Particular solutions in a notched hexagon

The vertices are A(0, 0), B(2, 1), C(3, 0), D(3, 2), E(1, 3) and F(0, 1), anticlockwise. Enclose the lowest eigenvalues of the continuum −∇² with hard walls.

Bounds are rounded outwards (lower ones down, upper ones up), and the relative error ε is rounded up.

In polar coordinates about a corner, with θ = 0 on the next side and continuous across the polygon, write [ν] = J_ν(2.14r) sin νθ. If ν is a multiple of 180°/angle, this vanishes on both adjacent sides. The sum u of the terms below solves −∇²u = 2.14²u exactly, and is fitted to be small on the walls. Every fit starts from an accurate finite-element estimate of the level.

corner | angle | terms | r, θ at (1.4, 1.8) | value there
A | 63.43° | −1.82[2.838] | 2.280, 25.6° | −0.6208
B | 251.57° | 0.97[0.716] − 0.85[1.431] − 2.31[2.147] + 0.31[2.862] + 0.46[3.578] + 0.31[4.293] | 1.000, 171.9° | 0.7227
C | 45° | −4.63[4] | 2.408, 41.6° | −0.4284
D | 116.57° | 0.65[1.544] + 3.84[3.088] − 0.84[4.633] | 1.612, 33.7° | 1.5158
E | 90° | −1.1[2] − 2.69[4] | 1.265, 45.0° | −0.5172
F | 153.43° | 0.05[1.173] − 0.55[2.346] + 0.28[3.519] | 1.612, 119.7° | 0.3285

side | u at its midpoint, corner by corner | proved bound on its size along the side
AB | 1.299 − 0.217 − 0.969 − 0.094 = 0.019 | 0.022
BC | 0.273 − 1.102 + 0.948 − 0.118 = 0.001 | 0.024
CD | −0.116 − 0.863 + 1.073 − 0.109 = −0.015 | 0.024
DE | 0.3119 + 1.3334 − 1.7663 + 0.1340 = 0.0130 | 0.015
EF | −0.4940 − 0.7319 + 0.3872 + 0.8436 = 0.0049 | 0.013
FA | −0.3791 + 0.7757 − 0.0905 − 0.3009 = 0.0052 | 0.012

On the disc of radius 0.85 about (1.4, 1.8), the angular mean of u is 1.001 J₀(2.14r), whose square integrates to 1.001²π×0.85²(J₀² + J₁²), with J₀ = 0.329 and J₁ = 0.582 at the rim. So ‖u‖ ≥ 1.00. Then ε = (wall maximum)√area/‖u‖ ≤ 0.024√5.5/1.00 ≤ 0.057, and Moler–Payne puts a level between 2.14²/(1 ± ε), in [4.33, 4.86]. It is λ₁, since finite elements prove λ₂ ≥ 8.62. Longer sums, with the wavenumber refitted, give:

terms | relative error ε | lower | upper | time
24 | 0.0057 | 4.586 | 4.639 | 0.2 s
32 | 0.00038 | 4.6109 | 4.6145 | 0.2 s
40 | 5.2×10⁻⁵ | 4.61246 | 4.61295 | 0.4 s
48 | 1.2×10⁻⁵ | 4.61264 | 4.61276 | 0.6 s

With one corner left out and all 40 terms placed at the others, ε is 0.45 without B (ν = 0.716), 0.012 without F (ν = 1.173), 0.0094 without D (ν = 1.544), 9.7×10⁻⁵ without E (ν = 2), 5.9×10⁻⁵ without A (ν = 2.838) and 4.7×10⁻⁵ without C (ν = 4).

Higher levels are enclosed in the same way, and numbered by finite-element bounds on their neighbours.

level | the one before ≤ | the next ≥ | ε, 48 terms | enclosure
2 | 4.62 | 11.2 | 9.4×10⁻⁶ | 8.72420 to 8.72437
3 | 8.73 | 15.7 | 2.6×10⁻⁵ | 11.44838 to 11.44899
4 | 11.5 | 16.8 | 3.3×10⁻⁵ | 15.9412 to 15.9423